A sum of squares for a compass model on an infinite decorated chain of three sites per cell

Each site has a spin ½ with Pauli matrices X, Y, Z, and a string is a product of these. H is the sum of h over all shifts of the site numbers by multiples of 3. Enclose the ground-state energy per cell, e₀, for
  (a) h = X₁X₂ + 3Y₁Y₃ + Z₃Z₅ + X₃X₆
  (b) h = −X₁X₂ − Z₁Z₃ + 2Y₃Y₅ + 2X₃X₆
  (c) h = X₁X₂ + Y₁Y₃ + Z₃Z₅ + X₃X₆

Bounds are rounded outwards (lower ones down, upper ones up). Unless stated otherwise, percentages come from the rounded numbers as printed.

(a) Giving each term its own lowest eigenvalue, e₀ ≥ −6. The aim is to write the energy as a constant plus squares A†A, whose means cannot be negative. H is unchanged by shifts. Average the ground state over them, and write ≃ between operators that then have equal means. In A†A, two strings with real coefficients leave a cross term only if they commute, and a relative factor i reverses that. Take
  A₁ = 4 + 5Y₁Y₃ − 3iZ₁X₂Y₃
    A₁†A₁ = 50 + 40Y₁Y₃ + 30X₁X₂
  A₂ = 5Y₁ + 6Y₃ + 3iX₃Z₅ − 3iZ₃X₆
    A₂†A₂ = 79 + 60Y₁Y₃ + 36Z₃Z₅ + 36X₃X₆
Let W = 6A₁†A₁ + 5A₂†A₂, and compare it with the energy term by term:
operator | coefficient in W | in 180h
X₁X₂ | 6·30 = 180 | 180
Y₁Y₃ | 6·40 + 5·60 = 540 | 540
Z₃Z₅ | 5·36 = 180 | 180
X₃X₆ | 5·36 = 180 | 180
1 | 6·50 + 5·79 = 695 | 0
So 180h ≃ W − 695. As ⟨W⟩ ≥ 0, e₀ ≥ −139/36 ≥ −3.8612.

For an upper bound, take the state (unnormalized, with Z = 1 on ↑), repeated every three sites:
  2|↑↑↑⟩ − |↑↓↓⟩ + 3|↓↑↓⟩ on sites 1, 2 and 3, with ⟨Z₂⟩ = 6/7, ⟨X₃⟩ = 0, ⟨Z₃⟩ = ⟨X₁X₂⟩ = −3/7, ⟨Y₁Y₃⟩ = −6/7
A term's mean is the product of its parts' means in the blocks. This gives ⟨h⟩ = −3/7 + 3·(−6/7) + (−3/7)·(6/7) = −165/49 ≤ −3.3673.

Hence −3.8612 ≤ e₀ ≤ −3.3673, a gap of 15% of the trial energy's depth below the spectrum's mean (at 0). A ring of 12 sites gives −3.660 (uncertified). Of the unrounded lower bound's slack in that ring, in shares rounded to add up, the squares in turn hold 21%, 79%.

(b) Term by term, e₀ ≥ −6. Average as before. Take
  A₁ = 8 − 3Z₁Z₃ + 4Y₃Y₅ + 6X₃X₆
    A₁² = 125 − 48Z₁Z₃ + 64Y₃Y₅ + 96X₃X₆
  A₂ = 4 + 2Y₃Y₅ − 3X₄X₅
    A₂² = 29 + 16Y₃Y₅ − 24X₄X₅ ≃ 29 + 16Y₃Y₅ − 24X₁X₂
Let W = A₁² + 2A₂²:
operator | in W | in 48h
X₁X₂ | 2·(−24) = −48 | −48
Z₁Z₃ | −48 | −48
Y₃Y₅ | 64 + 2·16 = 96 | 96
X₃X₆ | 96 | 96
1 | 125 + 2·29 = 183 | 0
So 48h ≃ W − 183. Thus e₀ ≥ −61/16 = −3.8125.

For an upper bound, take these blocks side by side, repeated every six sites:
  4|↑↑↑⟩ − 6|↑↑↓⟩ + 5|↑↓↑⟩ − 3|↑↓↓⟩ − 3|↓↑↑⟩ + 5|↓↑↓⟩ − 6|↓↓↑⟩ + 4|↓↓↓⟩ on sites 1, 3 and 5, with ⟨X₁⟩ = −42/43, ⟨X₃⟩ = 38/43, ⟨X₅⟩ = −39/43, ⟨Z₁Z₃⟩ = 9/43, ⟨Y₃Y₅⟩ = −18/43
  6|↑↑↑⟩ − 4|↑↑↓⟩ − 3|↑↓↑⟩ + 5|↑↓↓⟩ − 5|↓↑↑⟩ + 3|↓↑↓⟩ + 4|↓↓↑⟩ − 6|↓↓↓⟩ on sites 4, 6 and 8, with ⟨X₄⟩ = −42/43, ⟨X₆⟩ = −38/43, ⟨X₈⟩ = −39/43, ⟨Z₄Z₆⟩ = 9/43, ⟨Y₆Y₈⟩ = −18/43
The terms of h and of its shift by 3 give e₀ ≤ [−(−42/43)·(−39/43) − 9/43 + 2·(−18/43) + 2·(38/43)·(−38/43) − (−42/43)·(−39/43) − 9/43 + 2·(−18/43) + 2·(−38/43)·(38/43)]/2 = −6461/1849 ≤ −3.4943.

Hence −3.8125 ≤ e₀ ≤ −3.4943, a gap of 9.1% of the trial energy's depth below the spectrum's mean (at 0). A ring of 12 sites gives −3.545. The squares hold 84%, 16%.

(c) Term by term, e₀ ≥ −4. Average as before. Take
  A₁ = 2 + 4Z₃Z₅ − 2iY₁X₃Z₅ + 3iY₃Z₅X₆
    A₁†A₁ = 33 + 16Z₃Z₅ + 16Y₁Y₃ + 24X₃X₆
  A₂ = 3 + Z₃Z₅ + 3X₄X₅ + iZ₄X₅Y₆
    A₂†A₂ = 20 + 6Z₃Z₅ + 18X₄X₅ − 2Z₃Z₄Y₅Y₆ + 6Y₄Y₆ ≃ 20 + 6Z₃Z₅ + 18X₁X₂ − 2Z₃Z₄Y₅Y₆ + 6Y₁Y₃
Let W = 3A₁†A₁ + 4A₂†A₂:
operator | in W | in 72h
X₁X₂ | 4·18 = 72 | 72
Y₁Y₃ | 3·16 + 4·6 = 72 | 72
Z₃Z₅ | 3·16 + 4·6 = 72 | 72
X₃X₆ | 3·24 = 72 | 72
Z₃Z₄Y₅Y₆ | 4·(−2) = −8 | 0
1 | 3·33 + 4·20 = 179 | 0
So 72h ≃ W − 179 + 8Z₃Z₄Y₅Y₆. As ⟨W⟩ ≥ 0 and no string's mean exceeds 1 in size, e₀ ≥ (−179 − 8)/72 = −187/72 ≥ −2.5973.

For an upper bound, start from the uniform mixture with X₁X₂ = X₃X₆ = −1, repeated every three sites. With c = cos θ and s = sin θ, U = exp(iθG/2) has U†PU = cP + i·sPG if P anticommutes with G. Apply U, with all its repeats, in turn for
  G = Z₁X₂Y₃, c₁ = 24/25, s₁ = −7/25
  G = Z₃X₄Y₅, c₂ = 24/25, s₂ = 7/25
Only products of the fixed strings have nonzero means in the starting state, so ⟨X₁X₂⟩ = −c₁c₂ = −576/625, ⟨Y₁Y₃⟩ = s₁c₂² = −4032/15625, ⟨Z₃Z₅⟩ = −c₁s₂ = −168/625, ⟨X₃X₆⟩ = −c₁²c₂² = −331776/390625. This gives ⟨h⟩ = −576/625 − 4032/15625 − 168/625 − 331776/390625 ≤ −2.2977.

Hence −2.5973 ≤ e₀ ≤ −2.2977, a gap of 13% of the trial energy's depth below the spectrum's mean (at 0). A ring of 12 sites gives −2.378. The squares hold 57%, 3%, and the leftover terms 40%.